Cluster expansion of a lattice gas on the stretched diamond lattice: how to share the energy among clusters

The infinite stretched diamond lattice has sites (0,0,0), (1,1,1), repeated with periods (2,2,0), (2,−2,0) and (2,0,2), with metric R² = x² + y² + 3z². Each site has an occupation n = 0 or 1, and H = Σ V nᵢnⱼ + Σ W nᵢnⱼnₖ − Σ μ nᵢ, counting each pair once, with couplings labelled by symmetry class. W acts on every image of the triangle (0,0,0), (2,2,0), (1,1,1) (2 per site).

class | R² | example | pairs per site
1 | 5 | (0,0,0) to (1,1,1) | 2

Bound the ground-state energy per site, E₀, for (V₁, W, μ) = (6, 2, 25), (5, −1, 6) and (8, −3, 23).

With spatial averages θ = ⟨n⟩, P = ⟨nᵢnⱼ⟩ and T = ⟨nᵢnⱼnₖ⟩, the energy per site is E = 2V₁P₁ + 2WT − μθ. If a cluster's energy ε averages to E over its symmetry images, then E₀ ≥ min ε. Equal shares divide each coefficient by the number of such terms in the cluster. Optimized shares, from a linear program, move weight between terms that are congruent under the lattice's symmetries. Consistent marginals also allow differences of congruent products that are not in H, which average to zero too. Every bound is checked exactly on all states. The clusters need not be nested, and a site's letter also stands for its value.

sites | cluster | terms in θ, P₁, T | states up to symmetry
5 | a (0,0,0), b (2,2,0), c (1,1,1), d (2,0,2), e (0,2,2) | 5, 4, 2 | 12
6 | a (1,−1,−1), b (2,−2,0), c (0,0,0), d (3,−1,1), e (1,1,1), f (2,0,2) | 6, 6, 2 | 24
8 | a (1,−1,−1), b (3,1,−1), c (2,−2,0), d (0,0,0), e (4,0,0), f (2,2,0), g (3,−1,1), k (1,1,1) | 8, 8, 4 | 51
10 | a (2,0,−2), b (1,−1,−1), c (3,1,−1), d (2,−2,0), e (0,0,0), f (4,0,0), g (2,2,0), k (3,−1,1), l (1,1,1), m (2,0,2) | 10, 12, 6 | 186
12 | a (1,−1,−1), b (3,1,−1), c (2,−2,0), d (0,0,0), e (4,0,0), f (2,2,0), g (1,−3,1), k (−1,−1,1), l (3,−1,1), m (1,1,1), o (0,−2,2), p (2,0,2) | 12, 14, 8 | 1120

The 5-site cluster can be checked by hand. The table below lists its states up to symmetry, with their sums of the terms in θ, P₁, T, and their energies.
For (6, 2, 25), equal shares for (θ, P₁, T) are (−5, 3, 2), which gives ε₁ ≥ −20. Adding (11/6)(a + b + d + e) − (22/3)c, which averages to 0, gives ε₁′ ≥ −38/3.
For (5, −1, 6), equal shares are (−6/5, 5/2, −1), which gives ε₂ ≥ −24/5. Adding (9/20)(a + b + d + e) − (9/5)c, which averages to 0, gives ε₂′ ≥ −3.
For (8, −3, 23), equal shares are (−23/5, 4, −3), which gives ε₃ ≥ −92/5. Adding (27/20)(a + b + d + e) − (27/5)c, which averages to 0, gives ε₃′ ≥ −13.

abcde | sums of its terms | ε₁ | 6ε₁′ | 10ε₂ | 4ε₂′ | 5ε₃ | 4ε₃′
00000 | 0, 0, 0 | 0 | 0 | 0 | 0 | 0 | 0
00001 | 1, 0, 0 | −5 | −19 | −12 | −3 | −23 | −13
00011 | 2, 0, 0 | −10 | −38 | −24 | −6 | −46 | −26
00100 | 1, 0, 0 | −5 | −74 | −12 | −12 | −23 | −40
00101 | 2, 1, 0 | −7 | −75 | 1 | −5 | −26 | −37
00111 | 3, 2, 1 | −7 | −64 | 4 | −2 | −44 | −46
01001 | 2, 0, 0 | −10 | −38 | −24 | −6 | −46 | −26
01011 | 3, 0, 0 | −15 | −57 | −36 | −9 | −69 | −39
01101 | 3, 2, 0 | −9 | −76 | 14 | 2 | −29 | −34
01111 | 4, 3, 1 | −9 | −65 | 17 | 5 | −47 | −43
11011 | 4, 0, 0 | −20 | −76 | −48 | −12 | −92 | −52
11111 | 5, 4, 2 | −9 | −54 | 20 | 8 | −65 | −52

For (6, 2, 25), take vacancies only where y ≡ 0 mod 3 (6-site cell, space group Fddd). Its moments (θ, P₁, T) are (2/3, 1/3, 0), so E₀ ≤ −38/3. The table gives a lowest state of each cluster under equal shares, and its lower bounds. Gaps, in brackets, are relative to the ordering energy (a uniformly random configuration’s energy minus this one’s), −9 + 38/3 = 11/3. Consistent marginals gain nothing over optimized shares on these clusters. An entry “same” repeats the bound to its left.

sites | lowest state | equal | optimized
5 | 11011 | −20 (200%) | −38/3
6 | 011011 | −38/3 | same
8 | 11011011 | −51/4 (2.3%) | −38/3
10 | 1001111001 | −15 (64%) | −38/3
12 | 100111101011 | −278/21 (16%) | −38/3

So E₀ = −38/3. On 5 sites equal shares pick 11011, which, averaged over the cluster's symmetries, gives ⟨c⟩ = 0 but ⟨a⟩ = 1, although these are congruent.

For (5, −1, 6), take particles only where x ≡ 0 mod 2 (2-site cell, space group I-4m2). Its moments are (1/2, 0, 0), so E₀ ≤ −3. Gaps, in brackets, are relative to the ordering energy, −3/4 + 3 = 9/4. Consistent marginals gain nothing over optimized shares on these clusters.

sites | lowest state | equal | optimized
5 | 11011 | −24/5 (80%) | −3
6 | 011001 | −3 | same
8 | 00111100 | −3 | same
10 | 1001111001 | −18/5 (27%) | −3
12 | 001111000011 | −3 | same

So E₀ = −3.

For (8, −3, 23), take the full lattice. Its moments are (1, 1, 1), so E₀ ≤ −13. Gaps, in brackets, are relative to the ordering energy, −33/4 + 13 = 19/4. Consistent marginals gain nothing over optimized shares on these clusters.

sites | lowest state | equal | optimized
5 | 11011 | −92/5 (114%) | −13
6 | 100111 | −13 | same
8 | 11111111 | −13 | same
10 | 1001111001 | −69/5 (17%) | −13
12 | 111111111111 | −13 | same

So E₀ = −13.

The linear programs for the two largest clusters took 0.08 s on 10 sites and 0.6 s on 12 sites.